Raising a lower bound a few operators at a time: 5 electrons in 5 orbitals of the cyclopropyl radical with its C3–H8 bond stretched to 2.55 Å

The cyclopropyl radical (C₃H₅, SMILES C1C[CH]1, with its heavy atoms numbered from the left), with its C3–H8 bond stretched from 1.07 to 2.55 Å. Bond lengths in Å: C1–C3 1.46. We keep 5 electrons in 5 atom-centred combinations of ROHF/def2-SVP orbitals of the doublet, and freeze the other 18. They are 1 = sp(C1→C3), 2 = sp(C3→C1), 3 = sp(C3), 4 = s(H8), 5 = p(C3).

Let a_p and b_p remove an up and a down electron from orbital p, and E_pq = a_p†a_q + b_p†b_q. Then H = Σ h_pq E_pq + ½ Σ (pq|rs) (E_pq E_rs − δ_qr E_ps) is defined by these rounded integrals, with h_pq = h_qp and (pq|rs) = (qp|rs) = (rs|pq). Any others are set to zero. That can drop small repulsion integrals. With that and the rounding, this H is only a model of the active space. Energies are in millihartree.
h11 = −1741, h22 = −2165, h33 = −2150, h44 = −1275, h55 = −1983, h12 = −463, h13 = −58, h14 = −4, h15 = 4, h23 = −118, h24 = 4, h25 = 3, h34 = −39, h35 = 28, h45 = 9
(11|11) = 773, (11|22) = 489, (11|33) = 320, (11|44) = 153, (11|55) = 373, (22|22) = 793, (22|33) = 548, (22|44) = 195, (22|55) = 603, (33|33) = 636, (33|44) = 232, (33|55) = 551, (44|44) = 630, (44|55) = 204, (55|55) = 615
(12|12) = 15, (13|13) = 10, (15|15) = 2, (23|23) = 51, (25|25) = 54, (35|35) = 86
(11|12) = 18, (11|13) = −47, (11|14) = −4, (11|23) = 33, (11|24) = 4, (11|45) = 4, (22|12) = 20, (22|14) = −2, (22|23) = 45, (22|24) = 6, (22|34) = −3, (22|35) = −2, (22|45) = 10, (33|12) = −10, (33|13) = 31, (33|23) = −12, (33|24) = 2, (33|35) = −2, (33|45) = 5, (44|13) = 9, (44|15) = −2, (44|23) = −6, (44|25) = −5, (44|34) = −7, (44|35) = −23, (55|12) = −2, (55|13) = 12, (55|14) = −2, (55|23) = 13, (55|24) = 4, (55|34) = −2, (55|35) = −3, (55|45) = 9
(12|13) = −2, (12|23) = 10, (13|23) = −9, (15|35) = 2, (24|25) = 2, (24|35) = 2, (25|35) = 34

E₀ is the lowest energy of this finite-basis H for 5 electrons with total spin 1/2. ⟨H⟩ is linear in the moments γ_pq = ⟨E_pq⟩ and Γ(pq|rs) = ⟨E_pq E_rs⟩ − δ_qr γ_ps, the spin-free one- and two-electron reduced density matrices (RDMs). As H is real, we can take the state to be real, with γ_pq = γ_qp and Γ(pq|rs) = Γ(rs|pq) = Γ(qp|sr). Minimizing ⟨H⟩ over all values of the moments that meet a chosen set of necessary conditions is a semidefinite program, and gives a lower bound (the variational 2-RDM method, or bootstrap).

Our operators are the excitations E_pq, the triplet excitations M_pq = √6 b_p†a_q, the singlet pairs S_pq = b_q a_p + b_p a_q, the triplet pairs T_pq = √6 a_q a_p, the hole pairs S† and T†, and c_p = √2 a_p and c†. The square roots only clear fractions. Averaging a state over all directions of its spin leaves γ and Γ unchanged, so we always do so, for trial states too. Then γ and Γ determine the averages of our operators' products. Normal ordering gives
⟨E_pq†E_rs⟩ = δ_pr γ_qs + Γ(qp|rs)
⟨M_pq†M_rs⟩ = 3δ_pr γ_qs − Γ(qp|rs) − 2Γ(qs|rp)
⟨S_pq†S_rs⟩ = Γ(pr|qs) + Γ(ps|qr)
⟨T_pq†T_rs⟩ = Γ(pr|qs) − Γ(ps|qr)

The N-representability conditions that we impose are:
- Sum rules, two for the number of electrons and one for the total spin: Σ γ_pp = 5, Σ_r Γ(pq|rr) = 4γ_pq and Σ Γ(pq|qp) = −4.
- Box bounds: 0 ≤ γ_pp ≤ 2, 0 ≤ Γ(pp|qq) ≤ 4, and any other γ is within ±1 and Γ within ±2.
- ⟨A†A⟩ ≥ 0 for each single operator A above.
- The square O†O has ⟨O†O⟩ ≥ 0 for every real combination O of the operators in a chosen basis, so that their moment matrix ⟨A†B⟩ is positive semidefinite. It has a block for each type of operator, and the constant 1 counts as type E. Complete blocks give the P (S, T), Q (S†, T†) and G (E, M) conditions.

This H is small enough to diagonalize, so we do that first. To make a trial state, we take the main kets of the exact lowest state, and optimize and round their amplitudes. This trial state, which we don't normalize, gives an upper bound. In its kets, pq creates the singlet pair a_p†b_q† + a_q†b_p†, pp creates a_p†b_p†, and a lone p creates a_p†.
ψ = 100|12 33 4⟩ + 89|11 33 4⟩ + 82|22 33 4⟩ − 16|12 55 4⟩ − 14|11 55 4⟩ − 13|12 44 3⟩ − 13|22 55 4⟩ − 12|22 44 3⟩ − 10|11 44 3⟩ − 8|11 33 5⟩ − 8|12 33 5⟩ + 8|12 45 3⟩ + 7|11 45 3⟩ + 7|22 45 3⟩ − 6|22 33 5⟩ − 4|11 22 4⟩ + 4|12 35 4⟩ − 3|11 33 2⟩ + 3|11 35 4⟩ − 3|13 22 4⟩ + 3|22 33 1⟩ + 3|22 35 4⟩ + 3|33 44 1⟩ + 3|33 44 2⟩ − 3|33 55 4⟩ − 2|11 44 5⟩ − 2|11 55 3⟩ − 2|12 44 5⟩ + 2|13 55 4⟩ − 2|22 44 5⟩ + 2|23 55 4⟩ − |12 55 3⟩ − |33 45 1⟩
Its energy is U ≈ −6655.297, and its correlation energy, counted from the determinant of its most occupied natural orbitals, is 29. The orbitals hold 1.03, 0.97, 1.92, 1.01 and 0.07 electrons. By the gap we mean U minus the lower bound, and by a gain or loss a rise or fall of the lower bound. We also solve with complete blocks beforehand, and use that bound and E₀ to judge our progress and decide when to stop.

We start from 25 operators, and add 13 by a quick search that, after each solve, takes the candidate with the highest estimated gain per operator. That gives this basis:
Complete blocks: S†, T†
Block E: 1, E22, E35, E44, E45, E53, E55
Block S: S11, S12, S13, S22, S23, S55
The bound is then −6768.4.

At each step we look for single operators or small groups that would rule out the current minimizer, and shortlist them, mainly by cheap estimates that use ψ. We try each candidate by solving again, and keep the one that raises the bound most per operator. Those that we show or work through are picked afterwards: the winner, and a sample that favours large gains and violations. Choices are made before rounding, and ties or very near ties are broken arbitrarily. Gains, losses and computed bounds follow from the rounded gaps, so a very small gain or loss shows as zero. Moments, matrix entries, weights and other diagnostics are each rounded from unrounded values, so they can disagree in the last digits, or show as zero when small. Numbers are computed in floating point unless they are called proved. Proved bounds are rounded outwards, and the windows between them come from the printed numbers, as do percentages. By the minimizer we mean the optimal moments, taken near their analytic centre if they aren't unique.

In tables, O combines the new operators, and perhaps some already in the basis, so that its square has a negative average at the minimizer.

Steps 1 to 8, showing only what we keep:
step | gap | add | O | ⟨O†O⟩ | in ψ | gain
1 | 113.1 | E54 | E55 − 0.5 E44 + 0.5 E54 | −0.32 | 0.47 | 10.2
2 | 102.9 | E43 | E44 − 0.5 E43 − 0.7 | −0.18 | 0.20 | 8.3
3 | 94.6 | E25, E41 | E25 − 0.7 E41 | −0.80 | 0.29 | 20.8
4 | 73.8 | E12 | E44 − 0.5 E22 − 0.4 E12 − 0.4 E55 − 0.2 E54 | −0.11 | 0.059 | 7.5
5 | 66.3 | E11 | E11 − 0.9 E12 + 0.4 E43 − 0.3 E22 | −0.27 | 0.20 | 10.9
6 | 55.4 | E21 | E22 − 0.7 E11 + 0.7 E12 − 0.6 E21 − 0.4 E44 | −0.10 | 0.020 | 11.4
7 | 44.0 | E14 | E25 − 0.8 E14 | −0.93 | 0.27 | 5.5
8 | 38.5 | S33 | S55 + 0.8 S22 − 0.6 S12 + 0.4 S33 | −0.43 | 0.20 | 4.4

The dual solution is a certificate: it writes ⟨H⟩ as the bound plus nonnegative terms, such as weighted squares. A term's slack is its value in ψ, so the slacks add up to the gap and show where the bound, or ψ, falls short. In a tight certificate, an operator's square can therefore have a large weight only if the operator nearly annihilates ψ. A certificate's split into squares isn't unique, so squares that we quote in different places can come from different splits.

Step 9. The gap is 34.1. We try 25 candidates, and show 7.
Terms with most slack, taking at most one from each block: the square of S33† + 0.61 S13† + 0.54 S22† + 0.51 S12† + … with weight 39 has 5; the square of T34† − 0.34 T15† − 0.33 T25† + 0.31 T14† + … with weight 24 has 3.9.
(a) The minimizer has Γ(15|45) = 0.21 (0.00 in ψ; coefficient 0 in ⟨H⟩), Γ(25|45) = −0.18 (0.00 in ψ; coefficient 0 in ⟨H⟩), Γ(14|42) = −0.35 (−0.50 in ψ; coefficient 0 in ⟨H⟩), Γ(11|44) = 1.00, Γ(12|44) = 0.98, Γ(14|41) = −0.65, Γ(22|44) = 0.93, Γ(24|42) = −0.55 and Γ(55|55) = 0.14. For O = S14 − S24 − 0.9 S55,
⟨O†O⟩ = [Γ(11|44) + Γ(14|41)] + [Γ(22|44) + Γ(24|42)] + 1.62Γ(55|55) − 2[Γ(12|44) + Γ(14|42)] − 3.6Γ(15|45) + 3.6Γ(25|45) = 0.35 + 0.38 + 0.23 − 1.26 − 0.76 − 0.65 = −1.71, against 0.09 in ψ.
Adding S14 and S24 gains 3.6, and separately they gain 0.9 and 1.7.
(b) The minimizer has Γ(24|45) = 0.29 (0.00 in ψ; coefficient 0 in ⟨H⟩) and Γ(14|42) = −0.35 (−0.50 in ψ; coefficient 0 in ⟨H⟩). For A = E41, B = E42 and C = E45,
⟨A†A⟩ = γ11 + Γ(14|41) = 0.39
⟨A†B⟩ = γ12 + Γ(14|42) = 0.63, ⟨B†B⟩ = γ22 + Γ(24|42) = 0.41
⟨A†C⟩ = γ15 + Γ(14|45) = −0.26, ⟨B†C⟩ = γ25 + Γ(24|45) = 0.38, ⟨C†C⟩ = γ55 + Γ(45|54) = 0.30
So O = A − B + 0.8C has ⟨O†O⟩ = −1.3, against 0.04 in ψ.
Adding E42 gains 4.2.
Gains from other candidates: E31 → 1.6; S14 → 0.9; S24 → 1.7; S45 → 0.3; T12 and T24 → 3.6.
We keep E42, which moves an electron from sp(C3→C1) to s(H8). The operator E42 − E41 takes an electron from the antibonding combination of sp(C3→C1) and sp(C1→C3), φ2 − φ1 (where φ_p is orbital p), which holds only 0.015 electrons. So its square averages to only 0.015 in ψ, against 0.48 for E42 alone. The new certificate has E42 in the square of E44 + 0.46 E42 − 0.45 E41 − 0.51 + …, with weight 23.

Step 10. The gap is 29.90. We try 23 candidates, and show 10.
(a) The minimizer has Γ(15|51) = −0.20 (−0.03 in ψ; coefficient 2 in ⟨H⟩, counting every term with this moment), Γ(12|52) = 0.116 (0.00 in ψ; coefficient 0 in ⟨H⟩), Γ(11|55) = 0.20 and Γ(22|22) = 0.38. For O = S15 − 0.3 S22,
⟨O†O⟩ = [Γ(11|55) + Γ(15|51)] + 0.18Γ(22|22) − 1.2Γ(12|52) = 0.000 + 0.068 − 0.139 = −0.071, against 0.10 in ψ.
Adding S15 gains 0.61.
(b) The minimizer has Γ(34|55) = 0.355 (0.01 in ψ; coefficient −4 in ⟨H⟩), γ33 = 1.79, γ44 = 0.98, γ55 = 0.23, Γ(34|34) = 0.04, Γ(34|43) = −0.72 and Γ(55|55) = 0.12. For O = E34 − E55 + 0.3 E43,
⟨O†O⟩ = [γ44 + Γ(34|43)] + [γ55 + Γ(55|55)] + 0.09[γ33 + Γ(34|43)] − 2.6Γ(34|55) + 0.6Γ(34|34) = 0.260 + 0.350 + 0.096 − 0.923 + 0.024 = −0.193, against 0.22 in ψ.
Adding E34 gains 4.42.
(c) The minimizer has Γ(45|45) = −0.12 (0.00 in ψ; coefficient 0 in ⟨H⟩), Γ(35|45) = 0.13 (−0.01 in ψ; coefficient 0 in ⟨H⟩), Γ(34|44) = 0.22 (0.12 in ψ; coefficient −14 in ⟨H⟩), Γ(33|44) = 1.68 and Γ(44|44) = 0.05. For O = S44 + 0.7 S55 − 0.5 S34,
⟨O†O⟩ = 2Γ(44|44) + 0.98Γ(55|55) + 0.25[Γ(33|44) + Γ(34|43)] + 2.8Γ(45|45) − 2Γ(34|44) − 1.4Γ(35|45) = 0.10 + 0.12 + 0.24 − 0.34 − 0.44 − 0.18 = −0.50, against 0.13 in ψ.
Adding S34 and S44 gains 3.66, and separately they gain 1.24 and 0.39.
Gains from other candidates: E15 → 1.49; E23 → 1.28; E31 and E32 → 5.10; M11 and M22 → 3.71; M35, M45 and M52 → 1.88; S25 → 0.28; S34 → 1.24.
We keep E34, which moves an electron from s(H8) to sp(C3). Since E34 puts an electron into the nearly full sp(C3), it nearly annihilates ψ, and its square averages to only 0.055 there. The new certificate has E34 in the square of E44 + 0.33 E34 + 0.3 E11 − 1.34 + …, with weight 107.

Step 11. The gap is 25.48. We try 23 candidates, and show 13.
Terms with most slack: the square of S33† + 0.63 S13† + 0.58 S22† + 0.56 S23† + … with weight 34 has 3.7; the square of S12 − 0.71 S11 − 0.53 S22 + 0.29 S13 + … with weight 39 has 2.2; the square of T34† + 0.6 T14† + 0.48 T24† − 0.24 T35† + … with weight 11 has 1.8.
(a) The minimizer has Γ(11|24) = −0.15 (−0.03 in ψ; coefficient 8 in ⟨H⟩), Γ(12|41) = 0.13 (0.01 in ψ; coefficient 0 in ⟨H⟩), Γ(12|21) = 0.614 (0.57 in ψ; coefficient 15 in ⟨H⟩), Γ(11|22) = 0.614, Γ(11|44) = 1.02 and Γ(14|41) = −0.52. For O = T12 + 0.2 T14,
⟨O†O⟩ = [Γ(11|22) − Γ(12|21)] + 0.04[Γ(11|44) − Γ(14|41)] + 0.4[Γ(11|24) − Γ(12|41)] = 0.000 + 0.062 − 0.112 = −0.050, against 0.051 in ψ.
Adding T12 and T14 gains 1.62.
(b) The minimizer has Γ(15|51) = −0.17 (−0.03 in ψ; coefficient 2 in ⟨H⟩), Γ(25|52) = −0.15 (−0.03 in ψ; coefficient 54 in ⟨H⟩), Γ(15|52) = −0.012 (−0.032 in ψ; coefficient 0 in ⟨H⟩), γ11 = 1.03, γ12 = 0.98 and γ22 = 0.96. For O = E51 − E52,
⟨O†O⟩ = [γ11 + Γ(15|51)] + [γ22 + Γ(25|52)] − 2[γ12 + Γ(15|52)] = 0.86 + 0.81 − 1.94 = −0.27, against 0.029 in ψ.
Adding E51 and E52 gains 4.22, and separately they gain 0.94 and 0.37.
(c) The minimizer has Γ(14|32) = −0.17 (−0.07 in ψ; coefficient 0 in ⟨H⟩) and Γ(23|44) = 0.17 (0.02 in ψ; coefficient −12 in ⟨H⟩). For A = E32, B = E41, C = E42 and D = E44,
⟨A†A⟩ = γ22 + Γ(23|32) = 0.07
⟨A†B⟩ = Γ(14|32) = −0.17, ⟨B†B⟩ = γ11 + Γ(14|41) = 0.51
⟨A†C⟩ = Γ(23|42) = −0.01, ⟨B†C⟩ = γ12 + Γ(14|42) = 0.48, ⟨C†C⟩ = γ22 + Γ(24|42) = 0.54
⟨A†D⟩ = Γ(23|44) = 0.17, ⟨B†D⟩ = γ14 + Γ(14|44) = 0.05, ⟨C†D⟩ = γ24 + Γ(24|44) = −0.16, ⟨D†D⟩ = γ44 + Γ(44|44) = 1.06
So O = A + 0.8B − 0.7C − 0.3D has ⟨O†O⟩ = −0.23, against 0.11 in ψ.
Adding E32 gains 2.35.
Gains from other candidates: E13 → 2.28; E15 → 1.51; E15, E31 and E32 → 5.23; E23 → 1.96; E31 → 2.31; E31 and E32 → 3.77; M11 and M12 → 2.65; M11 and M22 → 2.19; S15 → 0.62; S35 → 0.20.
We keep E32, which moves an electron from sp(C3→C1) to sp(C3). Since E32 puts an electron into the nearly full sp(C3), it nearly annihilates ψ, and its square averages to only 0.038 there. The new certificate has E32 in the square of E11 − 0.99 E44 − 0.44 E12 + 0.26 E32 + …, with weight 46, and its cross terms with E32 supply 24 of the coefficient 66 of Γ(11|23) in ⟨H⟩.

Step 12. The gap is 23.13. We try 22 candidates, and show 11.
(a) The minimizer has Γ(12|55) = 0.21 (0.06 in ψ; coefficient −4 in ⟨H⟩), Γ(15|51) = −0.20 (−0.03 in ψ; coefficient 2 in ⟨H⟩), Γ(25|52) = −0.17 (−0.03 in ψ; coefficient 54 in ⟨H⟩), Γ(11|55) = 0.20, Γ(15|52) = −0.01 and Γ(22|55) = 0.17. For O = S15 − S25,
⟨O†O⟩ = [Γ(11|55) + Γ(15|51)] + [Γ(22|55) + Γ(25|52)] − 2[Γ(12|55) + Γ(15|52)] = 0.00 + 0.00 − 0.40 = −0.40, against 0.001 in ψ.
Adding S15 and S25 gains 5.69, and separately they gain 0.38 and 0.10.
(b) The minimizer has Γ(25|52) = −0.17 (−0.03 in ψ; coefficient 54 in ⟨H⟩) and Γ(12|55) = 0.21 (0.06 in ψ; coefficient −4 in ⟨H⟩). For A = M21, B = M22 and C = M55,
⟨A†A⟩ = 3γ11 − 2Γ(11|22) − Γ(12|21) = 1.26
⟨A†B⟩ = 3γ12 − 3Γ(12|22) = 1.56, ⟨B†B⟩ = 3γ22 − 3Γ(22|22) = 1.74
⟨A†C⟩ = −Γ(12|55) − 2Γ(15|52) = −0.19, ⟨B†C⟩ = −Γ(22|55) − 2Γ(25|52) = 0.17, ⟨C†C⟩ = 3γ55 − 3Γ(55|55) = 0.30
So O = A − 0.9B + 0.7C has ⟨O†O⟩ = −0.47, against 0.026 in ψ.
Adding M21, M22 and M55 gains 7.82.
Gains from other candidates: E13 → 1.06; E15 → 1.58; E24 → 0.54; E31 → 1.42; E51 and E52 → 4.52; M11 and M22 → 2.89; M11, M22 and M55 → 5.83; S15 → 0.38; S24 → 0.68.
We keep S15 and S25. The operator S15 − S25 takes an electron from the antibonding combination of sp(C1→C3) and sp(C3→C1), φ1 − φ2, which holds only 0.015 electrons. So its square averages to only 0.0011 in ψ, against 0.033 for S15 alone. The new certificate has S15 in the square of S25 − 0.47 S15 + 0.08 S22 − 0.07 S11 + …, with weight 38.

Step 13. The gap is 17.44. We try 23 candidates, and show 13.
Terms with most slack: the square of S23† + 0.73 S22† + 0.72 S13† + 0.7 S12† + … with weight 35 has 2.6; the square of S12 − 0.63 S22 − 0.6 S11 + 0.15 S23 + … with weight 42 has 2.1; the square of E44 − 0.9 E35 − 0.41 E25 − 0.71 + … with weight 56 has 1.3.
(a) The minimizer has Γ(15|52) = −0.09 (−0.03 in ψ; coefficient 0 in ⟨H⟩) and Γ(25|52) = −0.10 (−0.03 in ψ; coefficient 54 in ⟨H⟩). For A = E25, B = E35, C = E15 and D = E53,
⟨A†A⟩ = γ55 + Γ(25|52) = 0.056
⟨A†B⟩ = Γ(25|53) = 0.004, ⟨B†B⟩ = γ55 + Γ(35|53) = 0.080
⟨A†C⟩ = Γ(15|52) = −0.092, ⟨B†C⟩ = Γ(15|53) = 0.008, ⟨C†C⟩ = γ55 + Γ(15|51) = 0.15
⟨A†D⟩ = Γ(25|35) = −0.122, ⟨B†D⟩ = Γ(35|35) = −0.35, ⟨C†D⟩ = Γ(15|35) = −0.11, ⟨D†D⟩ = γ33 + Γ(35|53) = 1.77
So O = A + 0.7B + 0.6C + 0.2D has ⟨O†O⟩ = −0.051, against 0.019 in ψ.
Adding E15 gains 2.64.
(b) The minimizer has Γ(13|32) = −0.89 (−0.95 in ψ; coefficient −18 in ⟨H⟩). For A = E32, B = E31 and C = E14,
⟨A†A⟩ = γ22 + Γ(23|32) = 0.061
⟨A†B⟩ = γ12 + Γ(13|32) = 0.091, ⟨B†B⟩ = γ11 + Γ(13|31) = 0.113
⟨A†C⟩ = Γ(14|23) = −0.06, ⟨B†C⟩ = Γ(13|14) = 0.04, ⟨C†C⟩ = γ44 + Γ(14|41) = 0.46
So O = A − 0.8B + 0.2C has ⟨O†O⟩ = −0.031, against 0.025 in ψ.
Adding E31 gains 1.75.
Gains from other candidates: E13 → 0.97; E51 → 1.06; E52 → 0.97; M11 and M22 → 2.50; M21, M22 and M33 → 3.19; S14 and S24 → 0.65; S24 → 0.49; S24, S34 and S44 → 1.12; S34 → 0.72; S34 and S44 → 0.82; T15, T25 and T35 → 1.06.
We keep E15, which moves an electron from p(C3) to sp(C1→C3). The operator E15 + E25 puts an electron into the bonding combination of sp(C1→C3) and sp(C3→C1), φ1 + φ2, which already holds 1.99 electrons. So its square averages to only 0.0030 in ψ, against 0.032 for E15 alone. The new certificate has E15 in the square of E25 + 0.94 E35 + 0.64 E15 + 0.24 E53 + …, with weight 58.

Step 14. The gap is 14.80. We try 22 candidates, and show 11.
Slack in each block or other part of the certificate, leaving out any that rounds to zero: single operators 0.9, E 5.1, S 2.8, S† 3.8, T† 2.2.
(a) The minimizer has Γ(11|22) = 0.612 (0.579 in ψ), Γ(12|21) = 0.612 (0.57 in ψ; coefficient 15 in ⟨H⟩), Γ(11|12) = 0.506 (0.512 in ψ; coefficient 36 in ⟨H⟩), γ11 = 1.032, γ12 = 0.979, γ22 = 0.967 and Γ(11|11) = 0.436. For O = M12 − 0.8 M11,
⟨O†O⟩ = [3γ22 − 2Γ(11|22) − Γ(12|21)] + 0.64[3γ11 − 3Γ(11|11)] − 1.6[3γ12 − 3Γ(11|12)] = 1.065 + 1.144 − 2.270 = −0.061, against 0.0052 in ψ.
Adding M11 and M12 gains 1.72.
(b) The minimizer has Γ(13|32) = −0.89 (−0.95 in ψ; coefficient −18 in ⟨H⟩) and Γ(14|23) = −0.06 (0.00 in ψ; coefficient 0 in ⟨H⟩). For A = E32, B = E31, C = E15 and D = E14,
⟨A†A⟩ = γ22 + Γ(23|32) = 0.052
⟨A†B⟩ = γ12 + Γ(13|32) = 0.085, ⟨B†B⟩ = γ11 + Γ(13|31) = 0.114
⟨A†C⟩ = Γ(15|23) = −0.005, ⟨B†C⟩ = Γ(13|15) = 0.002, ⟨C†C⟩ = γ55 + Γ(15|51) = 0.11
⟨A†D⟩ = Γ(14|23) = −0.063, ⟨B†D⟩ = Γ(13|14) = 0.050, ⟨C†D⟩ = γ45 + Γ(14|51) = −0.16, ⟨D†D⟩ = γ44 + Γ(14|41) = 0.48
So O = A − 0.7B + 0.4C + 0.3D has ⟨O†O⟩ = −0.053, against 0.046 in ψ.
Adding E31 gains 1.06.
(c) The minimizer has Γ(22|22) = 0.380. For O = M11 + M22,
⟨O†O⟩ = [3γ11 − 3Γ(11|11)] + [3γ22 − 3Γ(22|22)] − 2[Γ(11|22) + 2Γ(12|21)] = 1.788 + 1.761 − 3.672 = −0.123, against 0.006 in ψ.
Adding M11 and M22 gains 2.57.
Gains from other candidates: M21 and M22 → 2.30; M21, M22 and M45 → 2.47; S14 and S24 → 0.73; S34 → 0.78; S35 → 0.50; S45 → 0.10; T12 and T14 → 1.16; T12 and T24 → 1.12.
We keep M11 and M22. The sum M11 + M22 is √6 times the spin-lowering operator of sp(C1→C3) and sp(C3→C1) together, whose spins largely cancel: its square averages to 0.006 in ψ, against 1.7 for M11 alone. The new certificate has M11 in the square of M22 + M11, with weight 56.

Step 15. The gap is 12.23. We try 39 candidates, and show 11.
Terms with most slack: the square of E35 + 0.85 E22 + 0.74 E25 − 1.35 + … with weight 44 has 1.5; the square of T15† + 0.98 T25† + 0.9 T35† + 0.09 T45† + … with weight 17 has 1.2.
(a) The minimizer has Γ(15|42) = 0.21 (0.04 in ψ; coefficient 0 in ⟨H⟩) and Γ(24|52) = −0.06 (0.04 in ψ; coefficient 4 in ⟨H⟩). For A = M21, B = M45 and C = M22,
⟨A†A⟩ = 3γ11 − 2Γ(11|22) − Γ(12|21) = 1.30
⟨A†B⟩ = −Γ(12|45) − 2Γ(15|42) = −0.29, ⟨B†B⟩ = 3γ55 − 2Γ(44|55) − Γ(45|54) = 0.18
⟨A†C⟩ = 3γ12 − 3Γ(12|22) = 1.53, ⟨B†C⟩ = −Γ(22|45) − 2Γ(24|52) = 0.27, ⟨C†C⟩ = 3γ22 − 3Γ(22|22) = 1.77
So O = A + B − 0.8C has ⟨O†O⟩ = −0.85, against 0.11 in ψ.
Adding M21 and M45 gains 0.83, and separately they gain 0.68 and 0.10.
(b) The minimizer has Γ(24|52) = −0.064 (0.04 in ψ; coefficient 4 in ⟨H⟩), Γ(25|52) = −0.082 (−0.03 in ψ; coefficient 54 in ⟨H⟩), Γ(22|45) = −0.139 (−0.09 in ψ; coefficient 20 in ⟨H⟩), Γ(22|44) = 0.98, Γ(22|55) = 0.134 and Γ(24|42) = −0.45. For O = S25 + 0.4 S24,
⟨O†O⟩ = [Γ(22|55) + Γ(25|52)] + 0.16[Γ(22|44) + Γ(24|42)] + 0.8[Γ(22|45) + Γ(24|52)] = 0.052 + 0.085 − 0.162 = −0.025, against 0.073 in ψ.
Adding S24 gains 0.67.
(c) The minimizer has Γ(13|32) = −0.89 (−0.95 in ψ; coefficient −18 in ⟨H⟩) and Γ(14|23) = −0.07 (0.00 in ψ; coefficient 0 in ⟨H⟩). For A = E32, B = E31 and C = E14,
⟨A†A⟩ = γ22 + Γ(23|32) = 0.057
⟨A†B⟩ = γ12 + Γ(13|32) = 0.085, ⟨B†B⟩ = γ11 + Γ(13|31) = 0.08
⟨A†C⟩ = Γ(14|23) = −0.07, ⟨B†C⟩ = Γ(13|14) = 0.05, ⟨C†C⟩ = γ44 + Γ(14|41) = 0.47
So O = A − 0.8B + 0.2C has ⟨O†O⟩ = −0.053, against 0.025 in ψ.
Adding E31 gains 1.24.
Gains from other candidates: E23 → 0.43; M14 and M42 → 0.77; M24 → 0.48; M45 → 0.10; S34 and S44 → 1.00; S35 → 0.58; S45 → 0.28; T12 and T24 → 0.54.
We keep E31, which moves an electron from sp(C1→C3) to sp(C3). The operator E31 − E32 takes an electron from the antibonding combination of sp(C1→C3) and sp(C3→C1), φ1 − φ2, which holds only 0.015 electrons. So its square averages to only 0.0043 in ψ, against 0.039 for E31 alone. The new certificate has E31 in the square of E32 + 0.9 E11 − 0.56 E31 − 1.69 + …, with weight 34, and its cross terms with E31 supply −35 of the coefficient −94 of Γ(11|13) in ⟨H⟩.

Step 16. The gap is 10.99. We try 38 candidates, and show 12.
Slack by part: single operators 0.2, E 4.2, M 0.3, S 1.9, S† 2.8, T† 1.6.
(a) The minimizer has Γ(25|52) = −0.08 (−0.03 in ψ; coefficient 54 in ⟨H⟩) and Γ(12|55) = 0.094 (0.063 in ψ; coefficient −4 in ⟨H⟩). For A = S25, B = S15 and C = S34,
⟨A†A⟩ = Γ(22|55) + Γ(25|52) = 0.034
⟨A†B⟩ = Γ(12|55) + Γ(15|52) = 0.049, ⟨B†B⟩ = Γ(11|55) + Γ(15|51) = 0.072
⟨A†C⟩ = Γ(23|54) + Γ(24|53) = 0.055, ⟨B†C⟩ = Γ(13|54) + Γ(14|53) = −0.07, ⟨C†C⟩ = Γ(33|44) + Γ(34|43) = 0.98
So O = A − 0.7B − 0.1C has ⟨O†O⟩ = −0.010, against 0.013 in ψ.
Adding S34 gains 0.44.
(b) The minimizer has Γ(22|24) = −0.05 (−0.01 in ψ; coefficient 12 in ⟨H⟩) and Γ(24|52) = −0.01 (0.04 in ψ; coefficient 4 in ⟨H⟩). For A = S22, B = S25, C = S11 and D = S24,
⟨A†A⟩ = 2Γ(22|22) = 0.745
⟨A†B⟩ = 2Γ(22|25) = 0.003, ⟨B†B⟩ = Γ(22|55) + Γ(25|52) = 0.034
⟨A†C⟩ = 2Γ(12|12) = 0.801, ⟨B†C⟩ = 2Γ(12|15) = −0.003, ⟨C†C⟩ = 2Γ(11|11) = 0.86
⟨A†D⟩ = 2Γ(22|24) = −0.109, ⟨B†D⟩ = Γ(22|45) + Γ(24|52) = −0.146, ⟨C†D⟩ = 2Γ(12|14) = 0.039, ⟨D†D⟩ = Γ(22|44) + Γ(24|42) = 0.53
So O = A + B − 0.9C + 0.5D has ⟨O†O⟩ = −0.11, against 0.095 in ψ.
Adding S24 gains 0.68.
Gains from other candidates: E13 → 0.49; E23 → 0.43; M14 → 0.51; M21 → 0.52; M21 and M45 → 0.60; M45 → 0.05; S35 → 0.39; S45 → 0.18; T12 and T14 → 0.52; T12 and T24 → 0.41.
We keep S24, which takes a singlet pair from sp(C3→C1) and s(H8).

Step 17. The gap is 10.31. We try 38 candidates, and show 8.
The off-diagonal moments that lower the minimizer's energy most, relative to ψ, are γ34 = 0.19 (0.13 in ψ; coefficient −78 in ⟨H⟩), Γ(35|53) = −0.06 (−0.02 in ψ; coefficient 86 in ⟨H⟩), γ13 = 0.010 (−0.014 in ψ; coefficient −116 in ⟨H⟩) and Γ(25|52) = −0.08 (−0.03 in ψ; coefficient 54 in ⟨H⟩).
add | O | ⟨O†O⟩ | in ψ | gain
E13 | E32 − 0.6 E31 − 0.1 E13 + 0.1 E14 + 0.1 E41 + 0.1 E55 | −0.0060 | 0.015 | 0.47
E52 | E25 + E35 + 0.6 E15 + 0.22 E53 + 0.1 E52 | −0.0055 | 0.015 | 0.46
M21 | M22 − 0.7 M21 + 0.4 M11 | −0.016 | 0.0035 | 0.57
M45 | M11 + M22 − 0.3 M45 | −0.012 | 0.015 | 0.01
S14 | S14 − S24 − 0.9 S25 + 0.4 S55 | −0.079 | 0.055 | 0.14
S34, S44 | S44 + S55 − 0.4 S34 + 0.2 S33 | −0.11 | 0.020 | 0.48
S35 | S35 + 0.9 S25 − 0.8 S15 | −0.068 | 0.0079 | 0.43
T12, T24 | T12 + 0.1 T24 | −0.0079 | 0.012 | 0.24
We keep M21, which moves an electron from sp(C1→C3) to sp(C3→C1) and flips its spin. The operator M21 − M22 takes an electron from the antibonding combination of sp(C1→C3) and sp(C3→C1), φ1 − φ2, which holds only 0.015 electrons. So its square averages to only 0.024 in ψ, against 1.4 for M21 alone. The new certificate has M21 in the square of M22 + 0.65 M11 − 0.41 M21, with weight 81, and its cross terms with M21 supply −200 of the coefficient −926 of γ12 in ⟨H⟩.

With 20 operators added, the bound is −6665.04 and the gap is 9.74. We stop here to keep the program small.

Gains from completing one block: E → 1.58; M → 3.54; S → 0.87; T → 0.13.
Completing every block, which gives all of P, Q and G, would leave a gap of 4.67. Adding the T1 and T2 conditions as well, ⟨O†O + OO†⟩ ≥ 0 for every cubic O, would leave 0.771.

The sum-of-squares certificate for the conditions that we chose, rounded to rational numbers and verified in exact arithmetic, proves E₀ ≥ −6665.04. These are some of its main squares:
weight | operator | slack
241 | E11 + 0.34 E21 − 0.33 E12 − 1.24 + … | 0.8
119 | S12 − 0.75 S22 − 0.49 S11 − 0.06 S33 + … | 0.8
82 | S12† + 0.69 S22† + 0.52 S11† + 0.11 S23† + … | 0.5
81 | M22 + 0.65 M11 − 0.41 M21 | 0.3
45 | S22 − 0.92 S11 + 0.13 S55 + 0.1 S24 + … | 0.3
22 | T15† + 0.97 T25† + 0.91 T35† + 0.1 T45† + … | 1.5

With the trial state, we have proved −6665.04 ≤ E₀ ≤ −6655.29, a window of 9.75, or 34% of ψ's correlation energy. Our earlier diagonalization gave E₀ ≈ −6655.92, so the lower bound is off by 9.12 and the upper by 0.63.